Shifting the density of three strictly correlated atoms on 9 sites of a square lattice

A finite lattice model has three atoms, at most one per site. The sites are A (1,0), B (0,1), C (4,0), D (4,1), E (5,1), F (4,2), G (5,2), H (4,3), J (5,3):

    A     C
  B       D E
          F G
          H J

The soft-core pair energy 200/(1 + r⁶/27) is rounded to w = 193, 154, 59, 36, 7, 5, 2, 1, 1, 1, 1, 0, 0, 0 at squared distances r² = 1, 2, 4, 5, 9, 10, 13, 16, 17, 18, 20, 25, 26, 29. For 0 ≤ x ≤ 0.5 the mean occupations are ρ = A 0.1 + x, B x, C 0.3, D 0.5 − x, E 0.3, F 0.7 − x, G 0.4, H 0.4, J 0.3. A plan is a mixture of configurations (lists of occupied sites) with these means, and V(x) is the least mean repulsion of any plan.

The pair energies are
    B C   D   E   F   G   H   J
A 154 7   5   1   2   1   1   0
B     1   1   0   1   0   1   0
C       193 154  59  36   7   5
D           193 193 154  59  36
E               154 193  36  59
F                   193 193 154
G                       154 193
H                           193

Lower bounds. For a potential u on the sites, let c be the least of repulsion minus summed u over the 84 configurations. Averaging over a plan gives V(x) ≥ c + Σ u_i ρ_i(x), a line of slope u_A + u_B − u_D − u_F. Each u below is optimal at the stated x, and a configuration that attains c is in brackets.
1. At x = 0, u = (2, 0, 94, 259, 227, 354, 297, 259, 227) has c = 196 − 653 = −457 (AFG) and Σuρ = 764.3 − 611x, so V ≥ 307.3 − 611x.
2. At x = 0.5, u = (118, 117, 0, 31, 29, 149, 147, 118, 116) has c = 157 − 384 = −227 (ABF) and Σuρ = 281.1 + 55x, so V ≥ 54.1 + 55x.
3. Lines 1 and 2 cross at x ≈ 0.38, where u = (2, 0, 64, 104, 100, 221, 197, 160, 157) has c = 38 − 262 = −224 (AEH) and Σuρ = 446 − 323x, so V ≥ 222 − 323x.
4. Lines 1 and 3 cross at x ≈ 0.30, where u = (2, 0, 94, 252, 227, 339, 294, 248, 224) has c = 38 − 477 = −439 (AEH) and Σuρ = 743.8 − 589x, so V ≥ 304.8 − 589x.
5. Lines 2 and 3 cross at x ≈ 0.44, where u = (1, 0, 42, 81, 70, 199, 188, 160, 149) has c = 38 − 231 = −193 (AEH) and Σuρ = 397.4 − 279x, so V ≥ 204.4 − 279x.
6. Lines 1 and 4 cross at x ≈ 0.11, where u = (2, 0, 94, 255, 227, 342, 297, 251, 227) has c = 196 − 641 = −445 (AFG) and Σuρ = 750.7 − 595x, so V ≥ 305.7 − 595x.
7. Lines 3 and 4 cross at x ≈ 0.31, where u = (2, 0, 94, 164, 160, 251, 227, 160, 157) has c = 38 − 322 = −284 (AEH) and Σuρ = 536 − 413x, so V ≥ 252 − 413x.
8. Lines 4 and 6 cross at x = 0.15, where u = (2, 0, 92.5, 252, 227, 340.5, 295.5, 251, 227) has c = 38 − 480 = −442 (AEH) and Σuρ = 747.1 − 590.5x, so V ≥ 305.1 − 590.5x.

Upper bounds. At both ends, and wherever the highest line changes, a plan attains it:
x = 0: 0.3 CFG + 0.2 DEH + 0.2 DFJ + 0.1 AFG + 0.1 DHJ + 0.1 EFH costs 0.3·288 + 0.2·288 + 0.2·383 + 0.1·196 + 0.1·288 + 0.1·383 = 307.3.
Lines 1 and 6, x = 1.6/16 = 0.1: 0.3 DEH + 0.2 AFG + 0.2 CFJ + 0.1 BFG + 0.1 CFG + 0.1 DHJ costs 0.3·288 + 0.2·196 + 0.2·218 + 0.1·194 + 0.1·288 + 0.1·288 = 246.2.
Lines 6 and 8, x = 0.6/4.5 = 2/15: 0.3 DEH + 7/30 AFG + 7/30 CFJ + 0.1 BFG + 1/15 CGH + 1/30 BDJ + 1/30 DHJ costs 0.3·288 + (7/30)·196 + (7/30)·218 + 0.1·194 + (1/15)·197 + (1/30)·37 + (1/30)·288 = 6791/30.
Lines 8 and 4, x = 0.3/1.5 = 0.2: 0.2 AFG + 0.2 CFJ + 0.2 DEH + 0.1 AEH + 0.1 BDJ + 0.1 BFG + 0.1 CGH costs 0.2·196 + 0.2·218 + 0.2·288 + 0.1·38 + 0.1·37 + 0.1·194 + 0.1·197 = 187.
Lines 4 and 7, x = 52.8/176 = 0.3: 0.3 AEH + 0.2 BDJ + 0.1 AFG + 0.1 BFG + 0.1 CFG + 0.1 CFJ + 0.1 CGH costs 0.3·38 + 0.2·37 + 0.1·196 + 0.1·194 + 0.1·288 + 0.1·218 + 0.1·197 = 128.1.
Lines 7 and 3, x = 30/90 = 1/3: 0.3 AEH + 1/6 BDJ + 2/15 AFG + 2/15 CFJ + 0.1 BFG + 0.1 CGH + 1/15 BCG costs 0.3·38 + (1/6)·37 + (2/15)·196 + (2/15)·218 + 0.1·194 + 0.1·197 + (1/15)·37 = 343/3.
Lines 3 and 5, x = 17.6/44 = 0.4: 0.3 AEH + 0.2 AFJ + 0.2 BCG + 0.1 BDJ + 0.1 BFG + 0.1 CGH costs 0.3·38 + 0.2·156 + 0.2·37 + 0.1·37 + 0.1·194 + 0.1·197 = 92.8.
Lines 5 and 2, x = 150.3/334 = 0.45: 0.3 AEH + 0.3 BCG + 0.15 AFJ + 0.1 AGH + 0.1 BFJ + 0.05 BDJ costs 0.3·38 + 0.3·37 + 0.15·156 + 0.1·156 + 0.1·155 + 0.05·37 = 78.85.
x = 0.5: 0.3 AEH + 0.2 BCG + 0.1 ABG + 0.1 AFJ + 0.1 AGH + 0.1 BCJ + 0.1 BFJ costs 0.3·38 + 0.2·37 + 0.1·155 + 0.1·156 + 0.1·156 + 0.1·6 + 0.1·155 = 81.6.
Mixing neighbouring plans attains it in between, so V is exact throughout. Its greatest sag below its end-to-end chord is 43.78, and relative to that the largest gap was 55% with 2 lines, 9.2% with 3, 4.5% with 4 to 6 and 0.17% with 7.

At a kink two potentials are optimal, so their difference stops a combination of counts n from fluctuating:
x | slope | in every optimal plan
0.1 | −611 → −595 | 3n(F) + 2n(H) + n(D) = 3, and also n(DF) = 1
2/15 | −595 → −590.5 | 2n(D) + n(CFG) = 2
0.2 | −590.5 → −589 | n(C) − n(FG) − 2n(HJ) = −2
0.3 | −589 → −413 | 88n(ABC) + 21n(EGJ) = 109
1/3 | −413 → −323 | 2n(DE) + n(CFG) = 2
0.4 | −323 → −279 | 22n(BH) + 21n(A) + 14n(J) + 13n(G) − n(D) − 8n(E) = 35, and also n(CDEF) = 1
0.45 | −279 → 55 | 167n(AB) + 17n(J) + 9n(EG) + 8n(CH) = 184, and also n(AB) = 1
For any bias b between −279 and 55, V(x) − bx is least at x = 0.45.